Second-order bounds on the occupation of 1a₂′ in cyclic O₃

O₃ is an equilateral triangle in the yz plane with a vertex on the z axis. It has O–O = 1.43 Å. Ĥ is the Coulomb Hamiltonian of 16 electrons (8 more are frozen) in 11 orbitals: 2e′⁴ 1a₂″² 3a₁′² 3e′⁴ 1e″⁴ of Hartree–Fock (RHF) in cc-pVDZ, and the 3 virtual combinations closest to the STO-3G space. Its rounded integrals define a finite-basis problem, not the continuum one. Energies are in Eh, with totals counted from E(RHF) = −224.252 Eh. The Fock levels are 2e′ −1.238, 1a₂″ −0.802, 3a₁′ −0.733, 3e′ −0.646, 1e″ −0.552, 1a₂′ 0.149 and 4e′ 0.283. Percentages are uncertified weights of vectors in excitations i → a of the RHF determinant (only the largest are listed).

ψ is the lowest of 2351 ¹A₁ states (in C₂v), and A is the occupation of 1a₂′, the number of electrons in that orbital. Operators are projected on these states. Enclose ⟨A⟩ in ψ with a width quadratic in the error of the trial states φ: configuration interaction truncated by excitation rank. A sharp floor under the second level may be used. Bounds are rounded outwards. Widths are taken from the printed bounds; other table entries, intermediate steps and diagnostics use unrounded values.

As exceptions, shares of the width and ratios quoted in the text come from the printed numbers. The bound s on the sine of φ's angle to ψ is rounded up.

The one-electron matrix of A has the rounded eigenvalues 0 (×10), 1. Filling the unrounded ones from either end with 8 pairs gives A₋ = 0 ≤ A ≤ A₊ = 2. The second ¹A₁ level (62% 1e″² → 1a₂′²), rounded down, is β = 0.179. A verified Cholesky factorization of Ĥ − β plus a rank-one term proves that only ψ lies below it (this step needs the whole matrix, and is not timed below). Let E and a be the means in φ, r = (Ĥ − E)φ, σ = ‖r‖ and f = (A − a)φ. By Temple and Eckart, the sine of φ's angle to ψ is at most s = σ/√(σ² + (β − E)²).

For x ⊥ φ, subtracting [Ĥ, |x⟩⟨φ| − |φ⟩⟨x|] from A leaves ⟨A⟩ unchanged since ψ is an eigenstate (the hypervirial theorem). In φ, the mean becomes a′ = a − 2⟨r, x⟩ and the spread ρ = ‖f − Kx‖, where K is Ĥ − E projected off φ. Splitting ψ along and across φ then puts ⟨A⟩ between a′ ∓ 2sρ + s²(A∓ − a′ ∓ 2σ‖x‖), and solving Kx ≈ f removes the term linear in s.

CISDTQ has E = −0.1791 and σ = 0.02993, so s = 0.02993/√(0.02993² + 0.3581²) ≈ 0.0833. It has a = 0.1131, ‖f‖ = 0.3984 and ⟨r, f⟩ = 0. On f, K has mean 1.2603 and root mean square 1.3356, so the best multiple is x = (1.2603/1.3356²) f = 0.707 f, with ρ = 0.3984×√(1 − (1.2603/1.3356)²) ≈ 0.132. With x minimizing ρ among m vectors f, Kf, …:
m | ms | ρ | ‖x‖ | a′ | 2sρ | lower | upper
0 | – | 0.398 | 0 | 0.1131 | 0.0663 | 0.04 | 0.20
1 | 14 | 0.132 | 0.281 | 0.1131 | 0.0220 | 0.090 | 0.149
2 | 25 | 0.0651 | 0.337 | 0.1139 | 0.0108 | 0.102 | 0.138
4 | 42 | 0.0235 | 0.368 | 0.1135 | 0.00391 | 0.108 | 0.131
8 | 66 | 0.00419 | 0.378 | 0.1136 | 0.000699 | 0.111 | 0.128
16 | 100 | 7.17×10⁻⁵ | 0.379 | 0.1136 | 1.19×10⁻⁵ | 0.112 | 0.127

At m = 8 the bounds are 0.1136 − 0.000699 − 0.00693×(0.114 + 0.023) and 0.1136 + 0.000699 + 0.00693×(1.886 + 0.023). The two terms in ρ are then 8.2% of the width, against 83% at m = 0. The last x is 64% 3e′² → 1a₂′², 9.5% 3e′² → 1a₂′ 4e′ and 5.2% RHF, and its largest contributions to a′ − a are 0.00027 (3a₁′² 3e′⁴ → 1a₂′² 4e′⁴), 6.7×10⁻⁵ (2e′ 3a₁′² 3e′² → 1a₂′² 4e′³) and 3.9×10⁻⁵ (2e′ 3a₁′² 3e′³ → 1a₂′² 4e′⁴).

Diagonalization gives 0.114, from which these errors are counted. Each row uses the first m within 15% of its best width, and the last column divides its width by 0.114, the distance from RHF's 0 to the uncertified true 0.114 (A₋ or A₊ marks a bound no better than that):
φ | dimension | σ | s | error of a | of the last a′ | width at m = 0 | m used | lower | upper | relative width
RHF | 1 | 0.515 | 0.945 | −0.11 | −0.11 | 1.8 | 0 | A₋ | 1.8 | 16
CISD | 97 | 0.179 | 0.460 | −0.021 | −0.0080 | 0.90 | 4 | 0.03 | 0.56 | 4.6
CISDT | 448 | 0.152 | 0.399 | −0.016 | −0.0065 | 0.70 | 4 | 0.05 | 0.45 | 3.5
CISDTQ | 1271 | 0.0299 | 0.0833 | −0.00064 | −0.00013 | 0.16 | 8 | 0.111 | 0.128 | 0.15
CISDTQ5 | 2033 | 0.0253 | 0.0705 | −0.00047 | −9.9×10⁻⁵ | 0.13 | 8 | 0.112 | 0.124 | 0.11

For RHF the commutator gains less than 15%. From CISD to CISDTQ5, s falls 6.5-fold, the plain width 6.9-fold and the corrected one 44-fold. The largest changes of occupation from RHF are 2e′ −0.015, 3a₁′ −0.058, 3e′ −0.170, 1a₂′ +0.114 and 4e′ +0.137 (uncertified).

Changing O–O from 1.43 Å, with new orbitals, CISDTQ5 gives:
O–O | RHF | range | s | m | ρ | a′ | lower | upper
1.20 Å | 0 | [0, 2] | 0.014 | 16 | 5.2×10⁻⁶ | 0.05313 | 0.05312 | 0.05347
1.70 Å | 0 | [0, 2] | 0.33 | 8 | 0.011 | 0.23 | 0.18 | 0.44
1.90 Å | 0 | [0, 2] | 0.70 | 8 | 0.027 | 0.4 | A₋ | 1.3
2.30 Å | 0 | [0, 2] | 0.99 | 2 | 0.18 | 0.7 | A₋ | A₊

So ⟨A⟩ rises at each step up to 1.70 Å.